The second electron miniband of a nonpolar GaN/AlGaN superlattice with five layers in 4.8 nm

At zero in-plane momentum, an electron's envelope u(z) has H = −(d/dz) p (d/dz) + V, with p = (38.1/m) meV nm² for a relative mass m. These model layers repeat without end:

layer | material | d (nm) | V (meV) | m
1 | Al0.5Ga0.5N | 0.8 | 850 | 0.26
2 | GaN | 1.5 | 0 | 0.2
3 | Al0.5Ga0.5N | 0.8 | 850 | 0.26
4 | GaN | 1.2 | 0 | 0.2
5 | Al0.1Ga0.9N | 0.5 | 160 | 0.21

Enclose miniband 2 for all Bloch vectors, in meV.

All bounds are rounded outwards (lower ones down, upper ones up). Widths, gaps and percentages come from the printed bounds.

A free (Neumann) cut lets u jump, so it can only lower the levels. A hard (Dirichlet) one forces u = 0, and can only raise them. Neither leaves any dependence on the Bloch vector. Cutting all five interfaces leaves boxes with levels V + p(jπ/d)², from j = 0 if free and j = 1 if hard. Here p ≈ 146.54, 190.5, 146.54, 190.5, 181.43 and pπ²/d² ≈ 2260, 836, 2260, 1306, 7163. Rounded outwards, the free levels start 0, 0, 160 and the hard ones 836, 1306, 3110.

Cutting through the middles of layers 1 and 3 leaves two wells.

between layers | lowest free levels ≥ | lowest hard levels ≤
1 and 3 | 215.6, 843.0 | 356.5, 1445.4
3 and 1 | 219.5, 782.2 | 330.3, 1274.8

Sorted, these put miniband 2 in [219.5, 356.5] and miniband 3 above 782.2, which proves a gap between them.

Each level is certified by a count. A layer's solution with end values u and w gives ⟨H − E⟩ = a(u² + w²) − 2buw, where q = √(|E − V|/p), a = pq cot qd and b = pq/sin qd (hyperbolic if E < V). Adding these forms gives an exact Schur complement, a cyclic matrix in which neighbouring interfaces couple by −b (the last by +b if u is antiperiodic). So the levels below E number Σ ⌊qd/π⌋, over layers with E > V, plus that matrix's negative pivots (Wittrick–Williams).

By Floquet theory the bottom of miniband 2 is the second antiperiodic level. At E = 275, with p and q unrounded in the later columns:

layer | E − V | q | qd | a | b
1 | −575 | 1.9809 | 1.585 | 315.75 | 124.24
2 | 275 | 1.2015 | 1.802 | −53.94 | 235.15
3 | −575 | 1.9809 | 1.585 | 315.75 | 124.24
4 | 275 | 1.2015 | 1.442 | 29.69 | 230.80
5 | 115 | 0.7962 | 0.398 | 343.48 | 372.62

From the interface before layer 1, the diagonal is 659.23, 261.81, 261.81, 345.44, 373.17 and the corner entry 372.62. These rounded entries have pivots 659, 238, 29.9, −171, 0.40, of the same signs as the exact ones, so the count is 0 + 1 = 1 and the bottom is above 275.

The top of miniband 2 is the second periodic level. At E = 342.5:

layer | E − V | q | qd | a | b
1 | −507.5 | 1.8610 | 1.489 | 301.97 | 129.67
2 | 342.5 | 1.3409 | 2.011 | −120.41 | 282.39
3 | −507.5 | 1.8610 | 1.489 | 301.97 | 129.67
4 | 342.5 | 1.3409 | 1.609 | −9.77 | 255.62
5 | 182.5 | 1.0029 | 0.501 | 331.92 | 378.52

From the interface before layer 1, the diagonal is 633.89, 181.56, 181.56, 292.20, 322.15 and the corner entry −378.52. These rounded entries have pivots 634, 155, −333, 343, −0.27, of the same signs as the exact ones, so the count is 0 + 2 = 2 and the top is below 342.5.

Bisecting on the same count gives the levels for each choice of cut:

cut at | bottom ≥ | top ≤ | excess over the last row's width | time
every interface | 0 | 1306 | 1839% | –
every barrier | 219.5 | 356.5 | 103% | 0.3 s
middle of layer 1 only | 273.8 | 344.5 | 5.0% | 82 ms on average
middle of layer 2 only | 271 | 810 | 700% | –
middle of layer 3 only | 263.6 | 342.7 | 17% | –
middle of layer 4 only | 263 | 732 | 596% | –
middle of layer 5 only | 274 | 475 | 198% | –
no cut | 275.07 | 342.42 | – | 63 ms

The free cut in layer 3 loses about 11 at the bottom. Adding γu² just after it and subtracting γu² just before it changes nothing in the uncut crystal, but makes the bound 274.30 at γ = −480, 275.07 at γ = −970 and 274.82 at γ = −1900 meV nm. These γ are chosen from the uncut crystal's edge state, as about half, once and twice its p(du/dz)/u ≈ −969 there.

With no cut, the bottom is also at most 275.08 and the top at least 342.41, so the width lies in [67.33, 67.35]. Miniband 1 ends in [262.73, 262.74], so the gap below lies in [12.33, 12.35]. Miniband 3 starts in [809.35, 809.36], so the gap above lies in [466.93, 466.95].